The one-dimensional exponential model of [H–He–H–H]⁺

Four electrons on a continuous line repel by w(r) = exp(−r/3), in atomic units. Fixed nuclei of charges 1, 2, 1 and 1 at x = −4.75, −2.25, 1.75 and 4.75 attract each with v(x) = −exp(−|x + 4.75|/3) − 2 exp(−|x + 2.25|/3) − exp(−|x − 1.75|/3) − exp(−|x − 4.75|/3). E is the lowest triplet, and E′ the second triplet. Nuclear repulsion is not included.

Bounds, including those on v and orbital energies, are rounded outwards (lower ones down, upper ones up). Gaps come from the printed numbers.

Cutting the line at ±15 with Neumann conditions can only lower E, and v ≥ −0.067 outside. With one, two, three or four electrons out there, their repulsion dropped and the rest bounded as below, the energy is at least −5.122 − 0.067 = −5.189, −3.899 − 2 × 0.067 = −4.033, −2.285 − 3 × 0.067 = −2.486 or −4 × 0.067 = −0.268. So a lower bound for |x| < 15 holds on the whole line, up to −5.189.

At the nuclei, v(−4.75) = −1 − 2 exp(−5/6) − exp(−13/6) − exp(−19/6) = −2.026, v(−2.25) = −exp(−5/6) − 2 − exp(−4/3) − exp(−7/3) = −2.795, v(1.75) = −exp(−13/6) − 2 exp(−4/3) − 1 − exp(−1) = −2.010 and v(4.75) = −exp(−19/6) − 2 exp(−7/3) − exp(−1) − 1 = −1.604. Inside the cuts, orbitals 1 to 5 have energies of at least −2.285, −1.821, −1.643, −1.393, −1.181. Dropping w gives E ≥ −2 × 2.285 − 1.821 − 1.643 = −8.034.

A preliminary trial state gives E ≤ −5.8. Bazley's inequality w ≥ P[P(w + c)⁻¹P]⁻¹P − c holds for any projection P and shift c > 0. If P keeps the orbital products with energy under the cutoff −5.8 + 6c, all others stay at or above −5.8, and a finite matrix gives the bound. Projected singly, the pairs in the orbitals (1,1,2,3), even or odd under exchange, would trade means for harmonic means:
pair | number | ⟨w⟩ | 1/⟨1/(w + 0.02)⟩ − 0.02
(1,1) even | 1 | 0.718 | 0.661
(1,2) odd | 1.5 | 0.481 − 0.068 ≈ 0.413 | 0.344
(1,2) even | 0.5 | 0.481 + 0.068 ≈ 0.549 | 0.430
(1,3) odd | 1.5 | 0.404 − 0.037 ≈ 0.367 | 0.281
(1,3) even | 0.5 | 0.404 + 0.037 ≈ 0.441 | 0.292
(2,3) odd | 1 | 0.425 − 0.157 ≈ 0.268 | 0.179
First order is about −8.034 + 0.718 + 1.5 × 0.413 + 0.5 × 0.549 + 1.5 × 0.367 + 0.5 × 0.441 + 0.268 ≈ −5.383. The cutoff −5.68 keeps 190 triplets and gives −5.814. The best trial state's main configurations in the first eight orbitals have these uncertified weights.
orbitals | energy | in that matrix's lowest state | in the best trial state
(1,1,2,3) | −2 × 2.285 − 1.821 − 1.643 = −8.034 | 0.2640 | 0.2612
(1,1,2,4) | −2 × 2.285 − 1.821 − 1.393 = −7.784 | 0.2461 | 0.2451
(1,1,2,5) | −2 × 2.285 − 1.821 − 1.181 = −7.572 | 0.2424 | 0.2405
(1,2,3,4) | −2.285 − 1.821 − 1.643 − 1.393 = −7.142 | 0.0720 | 0.0747
(1,1,4,5) | −2 × 2.285 − 1.393 − 1.181 = −7.144 | 0.0351 | 0.0347
(1,1,3,5) | −2 × 2.285 − 1.643 − 1.181 = −7.394 | 0.0267 | 0.0271
(1,2,3,5) | −2.285 − 1.821 − 1.643 − 1.181 = −6.930 | 0.0202 | 0.0207
all others | – | 0.0935 | 0.0960

Rayleigh–Ritz with walls at ±15 gives upper bounds, and gaps are relative to w's effect, 2.23.
c | cutoff | Neumann states | lower | upper | gap | time
0.02 | −5.68 | 190 | −5.8132 | −5.8056 | 0.34% | 0.21 s
0.15 | −4.9 | 551 | −5.8096 | −5.8067 | 0.13% | 0.53 s
0.3 | −4 | 1529 | −5.8085 | −5.8070 | 0.067% | 2.8 s
So −5.8085 ≤ E ≤ −5.8070. The trial state has ⟨Σw⟩ ≈ 1.82 and largest natural occupations 1.947, 0.996, 0.988, 0.053, with 0.82, 1.60, 0.78 and 0.80 electrons nearest to x = −4.75, −2.25, 1.75 and 4.75.

The same method encloses the other state.
state | bound without w (inside the cuts) | main orbitals and weight | lower | upper | minus E
second triplet | −7.784 | (1,1,3,4), 41% | −5.6886 | −5.6860 | [0.1184, 0.1225]

Moving the four nuclei gives:
spacings | nuclear repulsion | that plus E | E′ − E
1.5, 3, 2 | 3.1777 | [−3.5808, −3.5779] | [0.2163, 0.2222]
2, 3.5, 2.5 | 2.5843 | [−3.6687, −3.6661] | [0.1665, 0.1726]
2.5, 4, 3 | 2.11492 | [−3.6936, −3.6920] | [0.1184, 0.1225]
3, 4.5, 3.5 | 1.7400 | [−3.6881, −3.6854] | [0.0763, 0.0836]
4, 5.5, 4.5 | 1.1930 | [−3.6431, −3.6388] | [0.0266, 0.0354]
So along this path the total has a local minimum between (2, 3.5, 2.5) and (3, 4.5, 3.5).